OHe⁹⁺ at a bond length of 1, lowest δ state: a lower bound from the local energy, built term by term

An electron moves around two fixed nuclei on the z axis: A, of charge 8, at z = −0.5, and B, of charge 2, at z = 0.5. Its distances are a from A and b from B. E is the lowest level with angular momentum 2 about the z axis. In atomic units, without the constant Coulomb energy between A and B,
  H = −∇²/2 + V, with V = −8/a − 2/b.
A large variational calculation gives E ≈ −4.96916 (computed), and the continuum for this symmetry starts at 0. The task is to prove a lower bound without a basis set.

The configurations are |a − b| ≤ 1 ≤ a + b. Let c = (a² + b² − 1)/(2ab), the cosine of the angle between the directions to A and B. The lowest state is unique and has no nodes beyond those that its symmetry forces, so it is χ times a function of a and b, where χ = (x + iy)². As ∇²χ = 0, ∇²(χf) = χΔf, where Δf = ∇²f + 2∇χ·∇f/χ. Then
  |∇a|² = 1, |∇b|² = 1, ∇a·∇b = c, Δa = 6/a, Δb = 6/b.

The local energy of φ = χ exp(−S) is
  W = Hφ/φ = V + ΔS/2 − |∇S|²/2.
For any state ψ of this form, integration by parts gives ⟨ψ|H − W|ψ⟩ = ∫|∇ψ − ψ∇φ/φ|²/2 ≥ 0, so E ≥ inf W (Barta's inequality). Here S must be finite inside the region. It may have cusps, but no kink across a surface, which would add a delta function to W. W is concave in the coefficients of S, so optimizing them is a convex problem with one constraint for each configuration, and only a few constraints are active. Adding a multiple of f to S changes W at the rate Δf/2 − ∇S·∇f. It can raise the best bound by at most its coefficient times the sum of these rates, weighted by the active constraints' Lagrange multipliers. Limits are for ε → 0⁺. Where W diverges, the constraint is that its leading coefficient is not negative, and the rates are those of that coefficient. The rates use the printed coefficients. Multipliers and optimized values are only computed. The multipliers add up to 1, apart from those where W diverges, and negligible ones are left out. “Proved” means that W ≥ the bound, with its denominators cleared, was verified rigorously for all configurations by Bernstein subdivision. Proved bounds are rounded down, and the gaps and their percentages come from the bounds and E as printed.

Start with S = αa + βb, for which
  W = (3α − 8)/a + (3β − 2)/b − α²/2 − β²/2 − αβc.
With β = 0.67 and α = 2.67, E ≥ −5.58 is proved, which leaves a gap of 0.61 to the computed E.
At the optimum, the active constraints are:
  (1) a = 2, b = 3 (on the axis, on the side of A): W = −α²/2 − αβ − β²/2 + 3α/2 + β − 14/3, multiplier 1
  (2) a = 1 + ε, b = ε (at B): εW → 3β − 2, multiplier 0.78
  (3) a = ε, b = 1 + ε (at A): εW → 3α − 8, multiplier 0.61
Constraint (1) lies on a = b − 1, where
  W = (3β − 2)/b − (α + β)²/2 + (3α − 8)/(b − 1).

Each new term comes from a scan of simple ones, with constants sized from the variational wave function. Every candidate in turn is added, with all the coefficients roughly optimized, and one is picked by how much of the gap it closes, with a penalty for a long Δf. The other candidates shown are sampled afterwards, favouring those that gain, but leaving out any that beat it or nearly tie. Pairs of the candidates shown are tried too, though some may be skipped. A pair is kept only if it looks clearly better than those tried that include the term picked and have no tiny coefficient. The search also tries dropping a term that it added earlier, or changing any constant in it. These tries are reported only when they are adopted.

Round 1. About 30 candidates are tried for a term γf, including these:
  f = ln(4 − a + b), Δf = −6/(a(4 − a + b)) + 6/(b(4 − a + b)) + 2(c − 1)/(4 − a + b)².
  f = (a − b)⁴, Δf = 24(a − b)³/a − 24(a − b)³/b + 24(1 − c)(a − b)².
  f = (a − b)³, Δf = −18a²/b + 66a + 18b²/a − 66b − 12ac + 12bc.
  f = b²/(2 + b), Δf = 14/(2 + b) − 10b/(2 + b)² + 2b²/(2 + b)³.
  f = ab/(1 + a + b), Δf = −(1 − 7a² + 2ab − 7b² − 6a³ − 6b³)/(ab(1 + a + b)²).
  f = ab/(a + b), Δf = −2(ab − 3a⁴ − 3a³b − 3ab³ − 3b⁴)/(ab(a + b)³).
With all the coefficients optimized again:
  f | rates at (1), (2), (3) | weighted sum | best γ | bound
  ln(4 − a + b) | −0.1, 1, −0.6 | 0.31 | 3.1 | −5.00
  (a − b)⁴ | −2, −12, −12 | −19 | −0.11 | −5.10
  (a − b)³ | 1.5, −9, 9 | −0.03 | no gain (meaning under about 1% of what is left to gain)
  b²/(2 + b) | −1.9, 0, 0 | −1.9 | no gain
  ab/(1 + a + b) | −1.0, 1.5, 1.5 | 1.1 | 1.2 | −5.10
  ab/(a + b) | −1.0, 3, 3 | 3.2 | 1.1 | −5.09
Keep ln(4 − a + b), so that S = αa + βb + γ ln(4 − a + b).
With γ = 3.1, β = −0.3 and α = 3.35, E ≥ −5.004 is proved, which leaves a gap of 0.035.
At the optimum, the active constraints are:
  (1) a = 0.98, b = 1.41 (on the side of A): multiplier 0.86
  (2) a = 1.5, b = 0.9 (on the side of B): multiplier 0.14

Round 2. About 25 candidates are tried for a term δf, including these:
  f = ln(0.2 + (a − b)²), Δf = 12(a − b)/(a(0.2 + (a − b)²)) − 12(a − b)/(b(0.2 + (a − b)²)) + 4(1 − c)/(0.2 + (a − b)²) + 8(a − b)²(c − 1)/(0.2 + (a − b)²)².
  f = a²/(0.5 + a²), Δf = 4(7 + 6a²)/(1 + 2a²)³.
  f = ln(a + b), Δf = 6/(a(a + b)) + 6/(b(a + b)) − 2(1 + c)/(a + b)².
  f = ln(0.05 + (a − b)²), Δf = 12(a − b)/(a(0.05 + (a − b)²)) − 12(a − b)/(b(0.05 + (a − b)²)) + 4(1 − c)/(0.05 + (a − b)²) + 8(a − b)²(c − 1)/(0.05 + (a − b)²)².
  f = b²/(5 + b), Δf = 14/(5 + b) − 10b/(5 + b)² + 2b²/(5 + b)³.
With all the coefficients optimized again:
  f | rates at (1), (2) | weighted sum | best δ | bound
  ln(0.2 + (a − b)²) | −0.54, −4.0 | −1.0 | −0.00053 | −5.003
  a²/(0.5 + a²) | −0.32, −0.33 | −0.32 | −0.048 | −4.994
  ln(a + b) | −0.30, −0.32 | −0.30 | −0.089 | −4.977
  ln(0.05 + (a − b)²) | −2.4, −6.0 | −2.9 | no gain
  b²/(5 + b) | 0.040, 0.36 | 0.085 | 0.18 | −4.990
Keep ln(a + b), so that S = αa + βb + γ ln(4 − a + b) + δ ln(a + b).
With δ = −0.089, γ = 3.05, β = −0.255 and α = 3.37, E ≥ −4.9773 is proved, which leaves a gap of 0.0081.
At the optimum, the active constraints are:
  (1) a = 1.05, b = 1.49 (on the side of A): multiplier 0.8
  (2) a = 1.55, b = 0.99 (on the side of B): multiplier 0.17
  (3) a = 0.285, b = 0.715 (between A and B, on the side of A): multiplier 0.03
Constraint (3) lies on a = 0.5 + 0.5ℓ, b = 0.5 − 0.5ℓ for some ℓ, where
  W = 2(3α + 3δ − 8)/(1 + ℓ) − 6γ/((1 + ℓ)(4 − ℓ)) + 2(3β + 3δ − 2)/(1 − ℓ) + 6γ/((1 − ℓ)(4 − ℓ)) − 2γ/(4 − ℓ)² − (α − β − 2γ/(4 − ℓ))²/2.

Round 3. About 25 candidates are tried for a term ηf, including these:
  f = (a − b)³.
  f = ln(0.2 + (a − b)²).
  f = a²/(2 + a²), Δf = 4(14 + 3a²)/(2 + a²)³.
  f = (a − b)⁶, Δf = 36(a − b)⁵/a − 36(a − b)⁵/b + 60(1 − c)(a − b)⁴.
  f = 1/(a + b), Δf = −6/(a(a + b)²) − 6/(b(a + b)²) + 4(1 + c)/(a + b)³.
  f = (a − b)⁴.
With all the coefficients optimized again:
  f | rates at (1), (2), (3) | weighted sum | best η | bound
  (a − b)³ | −0.53, −0.67, −4.1 | −0.66 | −0.0016 | −4.9763
  ln(0.2 + (a − b)²) | −0.57, −3.5, −3.7 | −1.2 | −0.00046 | −4.9766
  a²/(2 + a²) | −0.12, −0.43, 2.6 | −0.091 | −0.029 | −4.9755
  (a − b)⁶ | 0.26, 0.16, 1.9 | 0.29 | 0.00065 | −4.9768
  1/(a + b) | 0.28, 0.29, −15 | −0.18 | −0.052 | −4.9703
  (a − b)⁴ | 0.51, −0.22, 3.9 | 0.49 | 0.0010 | −4.9765
Keep 1/(a + b), so that S = αa + βb + γ ln(4 − a + b) + δ ln(a + b) + η/(a + b).
With η = −0.052, δ = −0.154, γ = 3.05, β = −0.2387 and α = 3.38644, E ≥ −4.97028 is proved, which leaves a gap of 0.0011.
At the optimum, the active constraints are:
  (1) a = 1.29, b = 1.72 (on the side of A): multiplier 0.699
  (2) a = 0.62, b = 1.05 (on the side of A): multiplier 0.23
  (3) a = 1.11, b = 0.54 (on the side of B): multiplier 0.07
  (4) a = 1.8, b = 1.2 (on the side of B): multiplier 0.001

Round 4. About 20 candidates are tried for a term ζf, including these:
  f = (a − b)³.
  f = ln(2 + a − b), Δf = 6/(a(2 + a − b)) − 6/(b(2 + a − b)) + 2(c − 1)/(2 + a − b)².
  f = (a − b)⁶.
One more from the sample is left out, because its weighted sum of rates is unreliable.
With all the coefficients optimized again:
  f | rates at (1), (2), (3), (4) | weighted sum | best ζ | bound
  (a − b)³ | −0.38, −1.3, −1.9, −0.66 | −0.70 | −0.0016 | −4.96954
  ln(2 + a − b) | 0.033, 0.11, −1.6, −0.45 | −0.064 | −0.015 | −4.96960
  (a − b)⁶ | 0.17, 0.59, 0.38, 0.061 | 0.28 | 0.00065 | −4.97009
Keep (a − b)³, so that S = αa + βb + γ ln(4 − a + b) + δ ln(a + b) + η/(a + b) + ζ(a − b)³.
With ζ = −0.0016, η = −0.052, δ = −0.154, γ = 3.072, β = −0.24407 and α = 3.3914, E ≥ −4.96956 is proved, which leaves a gap of 0.00040.

In all, S = 3.3914a − 0.24407b + 3.072 ln(4 − a + b) − 0.154 ln(a + b) − 0.052/(a + b) − 0.0016(a − b)³
gives E ≥ −4.96956. The gap is 0.065% of the first one, and 0.0080% of the binding energy. Optimized, all the terms give −4.96954, and leaving out one that was added earlier would give:
  without ln(4 − a + b): −5.56
  without ln(a + b): −4.9867
  without 1/(a + b): −4.9763